Certifying the spin gap of a 12-site piece of the triangular lattice in the attractive Hubbard model

The sites, with one orbital each, lie on a triangular grid:

   1   2   3   4
 5       6       7
   8   9      10  11
                12

The 15 nearest-neighbour bonds are 1–2–3–4, 8–9, 10–11–12, 1–5, 2–6, 3–6, 4–7, 5–8, 6–9, 7–10, 7–11 and 10–12. The Hamiltonian is H = −t Σ hᵢⱼ + U Σ nᵢ↑nᵢ↓, where hᵢⱼ = Σσ (c†ᵢσ cⱼσ + h.c.) hops along a bond. Here t = 1 and U = −2, so energies are in units of t.

For 11 electrons in this finite lattice model, E(S) is the lowest energy with total spin S. Which spin lies lowest, and by how much?

Bounds are rounded outwards (lower ones down, upper ones up). Gaps and percentages come from the rounded numbers.

The one-electron levels are −2.690, −2.463, −1.512, −1, −0.804, 0.210, 0.812, 1 (twice), 1.483, 1.965 and 2, so 11 free electrons leave an open shell, with one in the orbital at 0.210. Site by site, the frontier orbital is (0.25, 0.15, −0.43, −0.21, −0.20, 0.15, 0.47, −0.20, 0.25, 0.06, 0.06, −0.54) at 0.210. The table has the first four of the six possible spins.

S | multiplets | free electrons | E(S) ≤ (Lanczos vector)
1/2 | 339,768 | −16.73 | −22.495
3/2 | 283,140 | −15.11 | −20.379
5/2 | 94,380 | −13.11 | −17.487
7/2 | 13,728 | −10.60 | −13.845

The trial states suggest Δ = E(3/2) − E(1/2) ≈ 2.116, but a positive lower bound on Δ needs a lower bound on E(3/2) above −22.495. We minimize ⟨H⟩ over moments for which ⟨A†B⟩ is a positive semidefinite matrix, and verify the dual solution in interval arithmetic. The sector enters as ⟨A†Z⟩ = 0 for Z = Σnᵢ − 11 and the total Sᶻ − S and S⁺, which annihilate a multiplet's top state. Moments are averaged over the four permutations of the sites that preserve H. Rung 0 draws A and B from 1, cᵢσ, nᵢ, nᵢ↑nᵢ↓, cᵢ↑cᵢ↓ and the spins Sᵢ, and each later rung adds a family, all together with adjoints, spin-rotated images and i ↔ j.

rung | added | moments | seconds | E(1/2) ≥ | E(3/2) ≥ | Δ ≥ | Δ ≤
0 | – | 467 and 467 | 0.3 | −26.730 | −23.113 | −0.618 | 6.351
1 | nᵢ↓cᵢ↑ on the 12 sites | 669 and 669 | 0.4 | −23.050 | −21.158 | 1.337 | 2.671
2 | c†ⱼ↓cᵢ↑cᵢ↓ on the 15 bonds | 1500 and 1500 | 5.8 | −22.937 | −20.940 | 1.555 | 2.558
3 | nᵢcⱼ↑ on the 15 bonds | 2811 and 2811 | 16 | −22.719 | −20.657 | 1.838 | 2.340
4 | c†ᵢσ cⱼσ′ and cᵢσ cⱼσ′ on the 15 bonds | 3996 and 3996 | 45 | −22.707 | −20.646 | 1.849 | 2.328

Rung 1 is the first to prove Δ > 0, and the last bracket is 23% as wide as the expected gap. For the other spins, rung 0 without the condition on S⁺ gives E(S) ≥ −19.113 for all S ≥ 5/2. So the ground state is a doublet, and these bounds put every other spin at least 1.849 higher. The differences of each rung's two lower bounds, 1.892, 1.997, 2.062 and 2.061 from rung 1 on, are only estimates. At rung 2, a rotation-invariant mixture with only ⟨S²⟩ ≥ 15/4 has 775 moments and gives E(3/2) ≥ −23.275, a loss of 2.335. Keeping Sᶻ = 3/2 but dropping the condition on S⁺ gives −20.940, with no loss at these digits.

Some uncertified moments at rung 4, beside the symmetry-averaged trial states', are:

moment | S = 1/2, optimum | S = 1/2, trial | S = 3/2, optimum | S = 3/2, trial
⟨Sᶻ₁⟩ | 0.040 | 0.038 | 0.143 | 0.129
⟨Sᶻ₂⟩ | 0.025 | 0.020 | 0.113 | 0.087
⟨Sᶻ₃⟩ | 0.067 | 0.080 | 0.123 | 0.114
⟨Sᶻ₄⟩ | 0.051 | 0.045 | 0.167 | 0.226
⟨Sᶻ₅⟩ | 0.032 | 0.029 | 0.131 | 0.109
⟨Sᶻ₇⟩ | 0.076 | 0.087 | 0.159 | 0.183
⟨Sᶻ₁₀⟩ | 0.018 | 0.014 | 0.046 | 0.047
⟨Sᶻ₁₂⟩ | 0.076 | 0.086 | 0.184 | 0.233
⟨h₁₂⟩ | 1.122 | 1.129 | 0.989 | 0.959
⟨h₁₅⟩ | 1.223 | 1.251 | 1.057 | 1.062
⟨h₂₃⟩ | 0.914 | 0.912 | 0.896 | 0.908
⟨h₂₆⟩ | 1.008 | 1.033 | 0.829 | 0.948
⟨h₃₄⟩ | 1.111 | 1.107 | 1.055 | 1.089
⟨h₄₇⟩ | 1.215 | 1.247 | 0.915 | 0.748
⟨h₅₈⟩ | 1.227 | 1.229 | 1.079 | 1.192
⟨h₇,₁₀⟩ | 0.797 | 0.772 | 0.861 | 0.896
electrons per orbital at −1.000 | 1.917 | 1.941 | 1.677 | 1.947
electrons per orbital at −0.804 | 1.884 | 1.931 | 1.316 | 1.040
electrons per orbital at 0.210 | 0.970 | 0.992 | 0.984 | 0.998
electrons per orbital at 0.812 | 0.151 | 0.080 | 0.623 | 0.952
electrons per orbital at 1.000 | 0.049 | 0.032 | 0.210 | 0.033

For other values of U the first rungs give these lower bounds on Δ.

U | E(1/2) ≤ | E(3/2) ≤ | difference | rung 1 | rung 2
−8 | −46.557 | −40.909 | 5.648 | 3.274 | 3.979
1 | −14.367 | −12.947 | 1.420 | 1.102 | 1.165
2 | −12.358 | −11.116 | 1.242 | 0.436 | 0.560
4 | −9.387 | −8.576 | 0.811 | −0.721 | −0.516
8 | −6.479 | −6.104 | 0.375 | −1.596 | −1.423
16 | −4.602 | −4.414 | 0.188 | −1.741 | −1.642